How low can the lattice energy of rigid-ion Sc₂Ge₂O₇ be, over all crystal structures?

Ions are modelled as classical hard spheres with central point charges: Sc³⁺ of radius 0.75 Å, Ge⁴⁺ of radius 0.5 Å and O²⁻ of radius 1.4 Å. Two ions that don't overlap have the energy Z_i Z_j/r, with r in Å, so the unit is e²/(4πε₀ Å), about 14.4 eV. The radii only define a model, which needn't reproduce a real compound. Bound E₀, the infimum of the Ewald energy per formula unit over all periodic arrangements with the composition Sc₂Ge₂O₇, at any density and with any cell.

Bounds are rounded outwards (lower ones down, upper ones up), and the separate crystals' energies up. Gaps come from the printed bounds, as does the final percentage saved, which is rounded up.

Onsager spreads each charge over its ion's surface. By Newton's theorem no pair energy changes, and the total with the self-energies Z²/(2R) is a nonnegative field energy. So E₀ ≥ −(18/0.75 + 32/0.5 + 28/1.4)/2 = −(24 + 64 + 20)/2 ≥ −54.0. Shells of like sign may overlap, since that only lowers their repulsion. So the cations' shells can grow by δ if the anions' shrink by δ. The best δ solves 18/(0.75 + δ)² + 32/(0.5 + δ)² = 28/(1.4 − δ)², and δ = 0.56 gives E₀ ≥ −(18/1.31 + 32/1.06 + 28/0.84)/2 ≈ −(13.7405 + 30.1887 + 33.3333)/2 ≥ −38.64.

The contact distances are Sc–Sc 1.5, Sc–Ge 1.25, Sc–O 2.15, Ge–Ge 1, Ge–O 1.9, O–O 2.8, and the radius ratios are 0.54 and 0.36. Each structure type (or its antitype) below has its free parameters tuned within a range and is shrunk until ions touch. Only the nearest shells are listed.
type | O around Sc | O around Ge | touching, to 0.5% | volume (Å³) | E, at most
pyrochlore | 2 at 2.29, 6 at 2.72 | 6 at 1.98, 6 at 3.80 | O–O | 148 | −29.72
The first is Fd-3m (origin choice 1) with a = 10.57, Sc at (5/8, 5/8, 5/8), Ge at (1/8, 1/8, 1/8), O at (0.188, 0, 0) and (1/2, 1/2, 1/2). Separate crystals, Sc₂O₃ (corundum type, −11.62) + 2 GeO₂ (rutile type, −9.61 each), give −30.84, which is lower.
The pyrochlore type lies 8.92 above the better smearing bound. No shells overlap in it, so all of that is field energy.

More generally, replace each pair energy by a smooth h_ij(r) that is no larger beyond contact. If the matrix of Fourier transforms ĥ_ij(k) is positive semidefinite, the sum of h over all pairs and self-pairs is a sum of squares over k, so E₀ ≥ −[2h_ScSc(0) + 2h_GeGe(0) + 7h_OO(0)]/2. A semidefinite program takes h_ij as a Gaussian-smoothed pair energy plus a polynomial in r² times a Gaussian, and interval arithmetic verifies it. Its dual is the relaxed optimum, a set of neighbour shells (uncertified, and counted only above 0.02 neighbours) that no crystal need have. Gaps are relative to the best lattice energy found.
method | O touching Sc | O touching Ge | h_ScSc(0), h_GeGe(0), h_OO(0) | lower bound | gap | seconds (per Gaussian width)
ionic radii | – | – | 12.000, 32.000, 2.857 | −54.0 | 75% | –
shifted radii | – | – | 6.870, 15.094, 4.762 | −38.64 | 25% | –
degree 3 | 5.23 | 7.98 | 5.378, 11.206, 4.821 | −33.46 | 8.5% | 2.3
degree 7 | 4.99 | 7.07 | 5.277, 11.011, 4.645 | −32.55 | 5.5% | 2.6
degree 15 | 4.97 | 6.95 | 5.2927, 11.0455, 4.6090 | −32.47 | 5.3% | 3.9
degree 23 | 4.97 | 6.95 | 5.293, 11.048, 4.608 | −32.47 | 5.3% | 7.7
So −32.47 ≤ E₀ ≤ −30.84.

nearest shells | relaxed optimum | pyrochlore type
Sc around Sc | 9.65 at 3.73, 0.37 at 4.51 | 6 at 3.74, 12 at 6.47
Ge around Sc | 2.07 at 3.49, 10.1 at 5.63 | 6 at 3.74, 6 at 5.28
O around Sc | 4.97 at 2.15, 11.3 at 3.87 | 2 at 2.29, 6 at 2.72
Ge around Ge | 10.4 at 3.25, 2.28 at 3.94 | 6 at 3.74, 12 at 6.47
O around Ge | 6.95 at 1.90, 19.5 at 3.61 | 6 at 1.98, 6 at 3.80
O around O | 12.5 at 2.80, 10.7 at 4.20 | 6.86 at 2.80–2.81, 1.71 at 3.30
Without the hard cores between like charges, the bound falls to −34.55, and the optimum has O–O pairs at 2.23.

So forming Sc₂Ge₂O₇ from the separate crystals above can save at most 5.3% of their lattice energy.